Charge transfer with three strictly correlated electrons on 6 sites of a square lattice

A finite lattice model has three electrons, at most one per site. The sites are A (0,0), B (0,1), C (6,0), D (4,1), E (5,1), F (6,1):

  A           C
  B       D E F

The softened Coulomb pair energy 300/√(r² + 4) is rounded to w = 134, 122, 106, 100, 67, 65, 56, 55, 47, 47 at squared distances r² = 1, 2, 4, 5, 16, 17, 25, 26, 36, 37. For 0 ≤ x ≤ 0.9 the mean occupations are ρ = A 0.1 + x, B 0.2, C 0.4, D 1 − x, E 0.8, F 0.5. A plan is a mixture of configurations (lists of occupied sites) with these means, and V(x) is the least mean repulsion of any plan.

The pair energies are
    B  C   D   E   F
A 134 47  65  55  47
B     47  67  56  47
C        100 122 134
D            134 106
E                134

Lower bounds. For a potential u on the sites, let c be the least of repulsion minus summed u over the 20 configurations. Averaging over a plan gives V(x) ≥ c + Σ u_i ρ_i(x), a line of slope u_A − u_D. Each u below is optimal at the stated x, and a configuration that attains c is in brackets.
1. At x = 0, u = (0, 2, 102, 139, 156, 120) has c = 254 − 295 = −41 (ADE) and Σuρ = 365 − 139x, so V ≥ 324 − 139x.
2. At x = 0.9, u = (20, 21, 0, 11, 29, 12) has c = 245 − 70 = 175 (ABE) and Σuρ = 46.4 + 9x, so V ≥ 221.4 + 9x.
3. Lines 1 and 2 cross at x ≈ 0.69, where u = (0, 1, 102, 132, 150, 114) has c = 224 − 252 = −28 (ACE) and Σuρ = 350 − 132x, so V ≥ 322 − 132x.
4. Lines 1 and 3 cross at x ≈ 0.29, where u = (0, 1, 102, 138, 156, 120) has c = 254 − 294 = −40 (ADE) and Σuρ = 363.8 − 138x, so V ≥ 323.8 − 138x.
5. Lines 2 and 3 cross at x ≈ 0.71, where u = (20, 21, 0, 30, 48, 12) has c = 245 − 89 = 156 (ABE) and Σuρ = 80.6 − 10x, so V ≥ 236.6 − 10x.

Upper bounds. At both ends, and wherever the highest line changes, a plan attains it:
x = 0: 0.4 CDE + 0.3 DEF + 0.2 BDF + 0.1 ADE costs 0.4·356 + 0.3·374 + 0.2·220 + 0.1·254 = 324.
Lines 1 and 4, x = 0.2: 0.4 CDE + 0.2 ADF + 0.2 BEF + 0.1 ADE + 0.1 DEF costs 0.4·356 + 0.2·218 + 0.2·237 + 0.1·254 + 0.1·374 = 296.2.
Lines 4 and 3, x = 1.8/6 = 0.3: 0.4 CDE + 0.2 ADF + 0.2 BEF + 0.1 ADE + 0.1 AEF costs 0.4·356 + 0.2·218 + 0.2·237 + 0.1·254 + 0.1·236 = 282.4.
Lines 3 and 5, x = 85.4/122 = 0.7: 0.3 AEF + 0.2 ACE + 0.2 ADF + 0.2 BCE + 0.1 ADE costs 0.3·236 + 0.2·224 + 0.2·218 + 0.2·225 + 0.1·254 = 229.6.
Lines 5 and 2, x = 15.2/19 = 0.8: 0.3 ACE + 0.3 AEF + 0.2 ADF + 0.1 ABE + 0.1 BCE costs 0.3·224 + 0.3·236 + 0.2·218 + 0.1·245 + 0.1·225 = 228.6.
x = 0.9: 0.4 ACE + 0.3 AEF + 0.1 ABE + 0.1 ABF + 0.1 ADF costs 0.4·224 + 0.3·236 + 0.1·245 + 0.1·228 + 0.1·218 = 229.5.
Mixing neighbouring plans attains it in between, so V is exact throughout. Its greatest sag below its end-to-end chord is 20.9, and relative to that the largest gap was 14% with 2 lines and 7.9% with 3 or 4.

At a kink two potentials are optimal, so their difference stops a combination of counts n from fluctuating:
x | slope | in every optimal plan
0.2 | −139 → −138 | n(BD) = 1
0.3 | −138 → −132 | n(ABC) = 1
0.7 | −132 → −10 | n(AB) = 1
0.8 | −10 → 9 | n(DE) = 1
For any bias b between −132 and −10, V(x) − bx is least at x = 0.7.